Weighted clusters for the spin-1/2 Heisenberg model in a field on a 1/4-depleted kagome lattice, J = (1, 0.5, 1, 0.2), h = 0.3

Spins 1/2 sit on an infinite kagome lattice with 1/4 of its sites removed. Its 2D cell has nine sites (A1 to A3, B1 to B6), and A2(0,−1) is A2 shifted by (0,−1) cells. Each cell's 15 bonds form four symmetry classes:
class 1, J₁ = 1: B1–B2, B3–B5, B4–B6 (making dimers)
class 2, J₂ = 0.5: A1–B4, A1–B6, A2–B3, A2–B5, A3–B1, A3–B2 (making three-site paths)
class 3, J₃ = 1: B1–B4, B2–B3, B5–B6 (making dimers)
class 4, J₄ = 0.2: A1–A2(0,−1), A1–A3(1,−1), A2–A3(1,0) (making triangles)
H = Σ J Sᵢ·Sⱼ − h Σ Sᶻᵢ counts each bond once, with h = 0.3 and ħ = 1. Bound the ground-state energy per site, e.

Bounds are rounded outwards (lower ones down, upper ones up), and the levels in the term-by-term sum down. Gaps and percentages come from the printed numbers.

Let c₁, c₂, c₃, c₄ be the means of ⟨S·S⟩ over each class and m(A), m(B) those of ⟨Sᶻ⟩ over each letter's sites. Then e = (1/3)c₁ + (1/3)c₂ + (1/3)c₃ + (1/15)c₄ − 0.1 m(A) − 0.2 m(B). Let each bond take the field (3/14)|J| from an A site and 0.12 |J| from a B site. One bond splits by its total Sᶻ, with levels −0.75, 0.25, 0.13, 0.37 in classes 1 and 3; −0.125 ± √(0.25² + (33/1400)²), 29/700, 73/350 in class 2; −0.15, 0.05, 1/140, 13/140 in class 4. Term by term, e ≥ −(2/3) × 0.75 − (2/3) × 0.3762 − (1/3) × 0.15 = −0.8008.

Any state bounds e from above. These repeat a unit along the given cell vectors, perhaps with commuting or disjoint gates on top, so that interval arithmetic can evaluate them on the infinite lattice.
optimized unit | repeated by | e ≤
nine unentangled spins | (1,0) (0,1) | −0.2045
nine spins with 15 commuting gates exp(−iθSᶻSᶻ), one a bond, in local axes | (1,0) (0,1) | −0.3133
two 9-site clusters | (1,0) (1,−2) | −0.3518
one 9-site cluster joined by one 4-site gate | (1,0) (0,1) | −0.3531

For Anderson's cluster bound, spread one cell's total couplings, 3 for c₁, 3 for c₂, 3 for c₃, 0.6 for c₄, −0.9 for m(A) and −1.8 for m(B), over the matching terms in a cluster, to make an operator W. Averaged over its symmetry copies, ⟨W⟩ = 9e in the ground state, so e ≥ λ/9 for its lowest eigenvalue λ. The weights can be tuned, and other terms added with weights that cancel over equivalent places, since neither changes that average. These are five of 38 clusters tried with tuned weights, each the best trade-off of bound and simplicity in its size range, except IV, picked as a weaker contrast:
I, A1 with its four neighbours and two further sites: A1, B4, B6, A2(0,−1), A3(1,−1), B1, B5
II, B1 with its three neighbours and five further sites: B1, A3, B2, B4, B6, A1, A2(−1,0), A1(−1,1), B3
III, B1 with its three neighbours and eight further sites: B1, A3, B2, B4, B6, A1, A2(−1,0), A1(−1,1), B3, B5, A2, A2(0,−1)
IV, a class-4 bond with four of its five neighbours and six further sites: A1, A2(0,−1), B4, B3(0,−1), B6, B5(0,−1), B1, B2(0,−1), B2, B1(0,−1), A3, A3(0,−1)
V, B1 with its three neighbours and nine further sites: B1, A3, B2, B4, B6, A1, A2(−1,0), A1(−1,1), B3, B5, A2, B5(−1,0), A2(0,−1)

The table has certified lower bounds on e, with the number of free weights in brackets. The gap is from a row's best bound to the best trial state's energy, relative to that energy's magnitude, 0.3531.
cluster | sites | bonds by class | equal weights | tuned weights | added pair terms | added three-site terms | gap | seconds
I | 7 | 1+2+2+3 | −0.3833 | −0.3803 (3) | −0.3798 (5) | −0.3797 (6) | 7.5% | 0.4
II | 9 | 2+4+2+3 | −0.3931 | −0.3615 (14) | −0.3604 (52) | −0.3580 (183) | 1.4% | 9
III | 12 | 3+6+3+4 | −0.3634 | −0.3576 (22) | −0.3572 (116) | not run | 1.2% | 22
IV | 12 | 4+8+2+1 | −0.4237 | −0.3903 (8) | −0.3900 (22) | −0.3898 (63) | 10% | 7
V | 13 | 3+7+3+4 | −0.3930 | −0.3576 (24) | not run | not run | 1.3% | 11
On III, tuned weights close 56% of the gap from −0.3634 and added pair terms 3.9%. The 9 sites of II beat the 12 of IV by 0.0318.

Number the sites of I from 1 to 7. Each row's terms share its weight evenly.
for | terms | equal weight | mean in a ground state of that W | tuned weight
c₁ | 2–3 | 3 | −0.377 | 3
c₂ | 1–2, 1–3 | 3 | −0.123 | 3
c₃ | 2–6, 3–7 | 3 | −0.544 | 3
c₄ | 1–4, 1–5 | 0.4 | 0.222 | 0.42
c₄ | 4–5 | 0.2 | 0.250 | 0.18
m(A) | 1 | −0.3 | 0.448 | −0.36
m(A) | 4, 5 | −0.6 | 0.500 | −0.54
m(B) | 2, 3 | −0.9 | −0.051 | −1.18
m(B) | 6, 7 | −0.9 | 0.077 | −0.62
Equal weights let m(B) be −0.051 on site 2 but 0.077 on the equivalent site 6. Tuning gives these two terms the weights −0.59 and −0.31, and both means become 0.004 in a mixture of the tuned W's lowest states. For total Sᶻ = −3/2, −1/2, 1/2, 3/2, 5/2, W's lowest levels are −2.5806, −3.1596, −3.4229, −3.4175, −3.0152, and no other sector goes below the least of them. With these rounded weights, interval Cholesky factorization proves W ≥ −3.4230, so e ≥ −0.3804. The table's −0.3803 comes from a separate certificate, with the weights tuned to seven decimals.

That optimum still tells apart operators that the lattice makes equivalent. Added terms equalize the set below, the best of up to four tried, using one of the two further free weights.
added terms | mean beforehand | weight
Sᶻ₁Sᶻ₄, Sᶻ₁Sᶻ₅ | −0.076 | 0.342
Sᶻ₄Sᶻ₅ | −0.089 | −0.342
The nine earlier weights are now 3, 3, 3, 0.412, 0.188, −0.521, −0.379, −1.18, −0.62. With this rounding, W ≥ −3.4179, so e ≥ −0.3798, a gain of 0.0006.

The best lower bound is the table's entry for III with added pair terms, whose certificate isn't printed. So −0.3572 ≤ e ≤ −0.3531, which is 0.1486 to 0.1527 below the unentangled state's −0.2045. Diagonalizing 9 sites with periods (1,0) (0,1) gives an uncertified −0.3572.
uncertified mean | optimum of cluster III | best trial state | difference × coefficient in e
c₁ | −0.3583 | −0.3882 | −0.0100
c₂ | −0.0918 | −0.0640 | 0.0093
c₃ | −0.5202 | −0.5082 | 0.0040
c₄ | −0.1615 | −0.0412 | 0.0080
m(A) | 0.2181 | 0.2921 | −0.0074
m(B) | 0.0056 | 0.0052 | 0.0001
The last column adds up to 0.0040, which differs from cluster III's gap of 0.0041 owing to rounding.

Retuning cluster III, without added terms, at other values of h gives these bounds, beside some of its uncertified means:
h | e ≥ | m(A) | m(B)
0.1 | −0.3455 | 0.17 | 0.003
0.5 | −0.3844 | 0.48 | 0.01
0.7 | −0.4177 | 0.48 | 0.01
1.1 | −0.4977 | 0.50 | 0.17
Used as a trial state at another h, the original ground state has energy e + (−(1/3)m(A) − (2/3)m(B))(h − 0.3), which can't be below that row's bound. Since e ≤ −0.3531, h = 0.5 gives (1/3)m(A) + (2/3)m(B) ≤ (−0.3844 + 0.3531)/(−0.2) ≤ 0.157 and h = 0.1 gives (1/3)m(A) + (2/3)m(B) ≥ (−0.3455 + 0.3531)/0.2 ≥ 0.038.